The ground-state spin of Fe₈ as a butterfly with four outer sites

Sites 1, 2 are Fe²⁺ (s = 2); sites 3…8 are Fe³⁺ (s = 5/2). H = Σ J Sᵢ·Sⱼ over 13 bonds (model values, cm⁻¹):
J = 40 on 3–5, 3–7, 4–6, 4–8
J = 20 on 1–5, 1–6, 2–7, 2–8
J = 6 on 1–3, 1–4, 2–3, 2–4
J = −2 on 1–2
Without diagonalizing, which total spin from 0 to 19 has the least energy E(S)? M is the total Sᶻ.

Bounds are rounded outwards (lower ones down, upper ones up). Differences and the percentage come from the printed bounds.

Lieb–Mattis fails on the loop 1–3–5–1, with its 3 antiferromagnetic bonds. A best collinear state turns 5, 6, 7, 8 down and frustrates 1–3, 1–4, 2–3, 2–4, for an energy −1528 + 2×120 = −1288 and |M| = 1.

S(A) sums the spins on the sites A, and a ⊗ b → c gives the sizes of two spins and of their sum. In a coupled state Sᵢ acts as gᵢS(A) (projection theorem), with g = 1 at first. Joining A to B adds the energy K times the product S(A)·S(B), where K = Σ J gᵢgⱼ over the bonds between them:
  Align S(1,2) to 4: g = 1/2, inner bonds −2×4 = −8.
  Align S(5,7) to 5: g = 1/2.
  Align S(6,8) to 5: g = 1/2.
  S₄ with S(6,8), 5/2 ⊗ 5 → 5/2: product (8.75 − 8.75 − 30)/2 = −15, K = 2×40×(1/2) = 40, energy −600; g scales by (8.75 − 15)/8.75 = −5/7 and 12/7.
  S₃ with S(5,7), 5/2 ⊗ 5 → 5/2: product (8.75 − 8.75 − 30)/2 = −15, K = 2×40×(1/2) = 40, energy −600; g scales by (8.75 − 15)/8.75 = −5/7 and 12/7.
  S(3,5,7) with S(4,6,8), 5/2 ⊗ 5/2 → 5: product (30 − 8.75 − 8.75)/2 = 6.25, K = 0, energy 0; g scales by 1/2 and 1/2.
  S(1,2) with S(3…8), 4 ⊗ 5 → 1: product (2 − 20 − 30)/2 = −24, K = 4×6×(−5/14)×(1/2) + 4×20×(3/7)×(1/2) = 90/7, energy −2160/7.
So min E ≤ −8 − 2×600 − 2160/7 = −10616/7, with S = 1. A matrix-product state certifies E(1) ≤ −1538.7. Any sector with a lower bound above that is out.

Split H − 94M into solvable pieces, whose minima add up to a lower bound. M′ is a piece's own M:
  −2 S₁·S₂ is least at 2 ⊗ 2 → 4: 2×(−4) = −8
  14 S₁·S₅ − 35M′ is least at 2 ⊗ 5/2 → 3/2: 14×(−5.5) − 35×(3/2) = −129.5; likewise S₁·S₆, S₂·S₇ and S₂·S₈
  12 S₃·S₅ − 23M′ is least at 5/2 ⊗ 5/2 → 1: 12×(−7.75) − 23×1 = −116; likewise S₃·S₇, S₄·S₆ and S₄·S₈
  22 S₃·S(5,7) − 24M′ is least at 5/2 ⊗ 5 → 5/2: 22×(−15) − 24×(5/2) = −390; likewise S₄·S(6,8)
  3 S(1,3,5)² − 12M′ is least at spin 1: 3×2 − 12×1 = −6; likewise S(1,4,6)², S(2,3,7)² and S(2,4,8)²
Bonds in several pieces get their full J: 14 + 6 = 20 on 1–5; 22 + 12 + 6 = 40 on 3–5 (and bonds equivalent by symmetry). The pieces' fields total 2×35 + 2×12 = 94 on 1, 2; 24 + 2×23 + 2×12 = 94 on 3, 4; 35 + 24 + 23 + 12 = 94 on 5, 6, 7, 8. Subtract the squares' s(s+1) terms, 282. The sum is −8 − 4×129.5 − 4×116 − 2×390 − 4×6 − 282 = −2076, so at M = S, E(S) ≥ −2076 + 94S. That reaches −1538.7 at S ≈ 5.72, and excludes S ≥ 6.

A moment bound minimizes ⟨H⟩ requiring only ⟨O†O⟩ ≥ 0 for spin polynomials O of a given degree (at degree 3, scalars and vectors on connected sites), and that S² acts as S(S+1) in the moments used. Optimality adds two facts about a sector's lowest state: ⟨[H, Sᵢ·Sⱼ×Sₖ]⟩ = 0, and ⟨[O, [H, O]]⟩ ≥ 0 for O = Σ c Sᵢ·Sⱼ. Certified bounds on E(S) (costs are for S = 1), with a dash where one wasn't run:
S | multiplets | degree 1 (10 moments, <0.1 s) ≥ | degree 2 (128, 0.1 s) ≥ | + optimality (128, 0.2 s) ≥ | + degree 3 (645, 0.9 s) ≥ | trial ≤
0 | 2085 | −1752.4 | −1493.5 | −1491.7 | −1486.9 | −1486.3
1 | 6005 | −1811.8 | −1542.3 | −1541.4 | −1539.0 | −1538.7
2 | 9225 | −1787.1 | −1518.4 | −1516.8 | −1513.4 | −1512.9
3 | 11,425 | −1749.8 | −1480.9 | – | – | –
4 | 12,460 | −1700.0 | −1430.6 | – | – | –
5 | 12,370 | −1637.3 | −1367.5 | – | – | –
The spins not listed are already excluded.

Degree 1 removes none; degree 2 removes S = 0 and 2 to 5. E(1) is enclosed to 0.3 cm⁻¹ (0.019% of 1538.7). So the ground state has S = 1, as the collinear state suggests. The lowest level of another spin lies between −1513.4 + 1538.7 = 25.3 and −1512.9 + 1539 = 26.1 cm⁻¹ higher.

Uncertified mean ⟨Sᶻᵢ⟩ at M = S = 1 in the last relaxation (trial state in brackets): −0.97 (−0.97) on {1,2}, −1.12 (−1.12) on {3,4}, 1.30 (1.30) on {5,6,7,8}. Over all sites they add up to M, apart from rounding.